The 4fσ level of FH⁹⁺ at R = 4 bohr

An electron in ℝ³ has H = −½Δ − 9/r_A − 1/r_B in atomic units, with A and B fixed 4 apart. In ξ = (r_A+r_B)/4 and η = (r_B−r_A)/4, 4fσ has axial angular momentum m = 0, no node in ξ and 3 nodes in η. We enclose the 4fσ eigenvalue E.

Bounds are rounded outwards (lower ones down, upper ones up). Gaps and percentages come from the printed numbers, unless stated otherwise.

At R = 0 the level is the 4f state of charge 10, at −25/8. 1sσ, 2pσ, 3dσ and 4fσ never cross, so at large R they end at −81/2 (n = 1 on A), −81/8 (n = 2 on A), −9/2 (n = 3 on A) and −81/32 (n = 4 on A), 4fσ with parabolic numbers n₁ = 0, n₂ = 3. The multipole series −81/32 − 1/R − 2/R² − 104/(27R³) estimates −2.97, without proof.

With E = −(1/8)p², 2r_Ar_B(H−E) splits into
X = −∂(ξ²−1)∂ + p²(ξ²−1) − 40ξ on ξ > 1 and Y = −∂(1−η²)∂ + p²(1−η²) − 32η on |η| < 1.
Let α be X's lowest eigenvalue, and β Y's fourth. Both grow with p, and they cancel at the p of 4fσ. So any p and λ with α ≥ λ ≥ −β prove E ≥ −(1/8)p², and the reverse inequalities prove the reverse.

For a lower bound take p = 4.98 and λ = −33.7, and put ν = 40/2p = 1000/249 and x = 9.96(ξ−1). Expand in Laguerre functions, f = e^(−x/2) Σ cₖLₖ(x). X is the diagonal 19.92(k+1/2) − ν(ν−1) − 40, plus D†D with D = x d/dx + x/2 − 751/249. D†D is a sum of squares that link neighbouring k. Dropping the squares that reach k ≥ 3 can only lower X + 33.7. It leaves a diagonal tail ≥ 51.3 and this form, exact in the proof and rounded here:
−8.453c₀² + 11.47c₁² + 31.39c₂² + (3.016c₀ + c₁)² + (2.016c₁ + 2c₂)².
Gaussian elimination, here and below on the exact form, gives the pivots 0.644 (c₀), 2.41 (c₁), 28.6 (c₂). Each negative one counts an eigenvalue under λ, and with no negative pivot, α ≥ −33.7.

On series Σ (2l+1)uₗPₗ(η) of Legendre polynomials, Y − 33.7 has the form Σ [(2l+1)(l²+l−65.7)uₗ² + 32(l+1)(uₗ−uₗ₊₁)² + 24.8004(l+1)(l+2)(uₗ−uₗ₊₂)²/(2l+3)]. Dropping the squares that reach l ≥ 11 leaves a tail ≥ 66.3 and this symmetric 11×11 band matrix:
l | diagonal | to l+1 | to l+2 | pivot
0 | −17.17 | −32 | −16.53 | −17.2
1 | −65.34 | −64 | −29.76 | −5.69
2 | −79.45 | −96 | −42.51 | 130
3 | −67.03 | −128 | −55.11 | 42.4
4 | −13.15 | −160 | −67.64 | −276
5 | 94.54 | −192 | −80.12 | 335
6 | 268.1 | −224 | −92.59 | 242
7 | 519.7 | −256 | −105.0 | 236
8 | 861.2 | −288 | −117.5 | 300
9 | 1175 | −320 | – | 468
10 | 1368 | – | – | 799
With 3 negative pivots, β ≥ 33.7 and E ≥ −(1/8)(4.98)² ≥ −3.101.

For an upper bound keep every square, but set the coefficients with k ≥ 3 or l ≥ 11 to zero, which can only raise α and β. At p = 4.95, λ = −33.7 and ν = 400/99, X + 33.7 gives
−8.684c₀² + 11.12c₁² + 30.92c₂² + (3.040c₀ + c₁)² + (2.040c₁ + 2c₂)² + (1.040c₂)²,
which is about −16 at (c₀, c₁, c₂) = (29, −6, 1), so α < −33.7. Y − 33.7 gives Σ [(2l+1)(l²+l−65.7)uₗ² + 32(l+1)(uₗ−uₗ₊₁)² + 24.5025(l+1)(l+2)(uₗ−uₗ₊₂)²/(2l+3)]:
l | diagonal | to l+1 | to l+2 | pivot
0 | −17.37 | −32 | −16.34 | −17.4
1 | −65.70 | −64 | −29.40 | −6.73
2 | −80.16 | −96 | −42.00 | 106
3 | −68.05 | −128 | −54.45 | 34.8
4 | −14.47 | −160 | −66.83 | −362
5 | 92.91 | −192 | −79.16 | 305
6 | 266.2 | −224 | −91.48 | 222
7 | 517.4 | −256 | −103.8 | 196
8 | 858.6 | −288 | −116.1 | 152
9 | 1302 | −320 | – | −269
10 | 1859 | – | – | 3524
With 4 negative pivots, β < 33.7 and E < −3.062.

Keeping N Laguerre and L Legendre terms, and tuning p, gives these bounds on E. The spreads are the distances between the two bounds on α, and on β, at the true p.
N | L | α spread | β spread | lower | upper | gap/(−E) | time
0 | 0 | – | – | −112 | none | – | 5 ms
2 | 5 | 0.2 | 27 | −11.2 | −2.5 | 283% | 9 ms
2 | 7 | 0.2 | 11 | −5.40 | −2.89 | 82% | 7 ms
2 | 9 | 0.2 | 1 | −3.22 | −3.04 | 5.9% | 8 ms
3 | 11 | 0.0005 | 0.04 | −3.0782 | −3.0732 | 0.16% | 8 ms
3 | 13 | 0.0005 | 0.0004 | −3.07391 | −3.07379 | 0.0039% | 9 ms
4 | 15 | 1×10⁻⁹ | 2×10⁻⁶ | −3.07380367 | −3.07380347 | 6.5×10⁻⁶% | 8 ms
The first row, with no squares, solves 2p + 20/p − 400/p² = 60. With long cuts but one whole group of squares omitted, the bound is −18.4 without p²(1−η²) (499% too low), −12.1 without 32(1−η) (294% too low) and −4.00 without D†D (30% too low). The estimate −2.97 was 3.4% too high.

Uncertified, the eigenfunctions of X and Y for 4fσ have ⟨ξ⟩ = 1.147, ⟨ξ²⟩ = 1.336, ⟨η⟩ = −0.198 and ⟨η²⟩ = 0.348. So ⟨1/r_A⟩ = (1/2)(1.147 − 0.198)/(1.336 − 0.348) = 0.480, ⟨1/r_B⟩ = (1/2)(1.147 + 0.198)/(1.336 − 0.348) = 0.681. Their unrounded values give ⟨−½Δ⟩ = 1.93 and, by the virial theorem, dE/dR = 0.29.

Changing B's charge at R = 4, cuts that reach a gap of 0.01% before rounding give:
Z_B | p | N | L | E
0 | 4.5 | 3 | 13 | [−2.5314, −2.5312]
0.25 | 4.6 | 3 | 13 | [−2.6518, −2.6516]
0.5 | 4.7 | 3 | 13 | [−2.7792, −2.7790]
0.75 | 4.8 | 3 | 13 | [−2.9174, −2.9172]
1 | 5.0 | 3 | 13 | [−3.0740, −3.0737]
1.25 | 5.1 | 3 | 13 | [−3.2652, −3.2650]
1.5 | 5.3 | 3 | 12 | [−3.5196, −3.5192]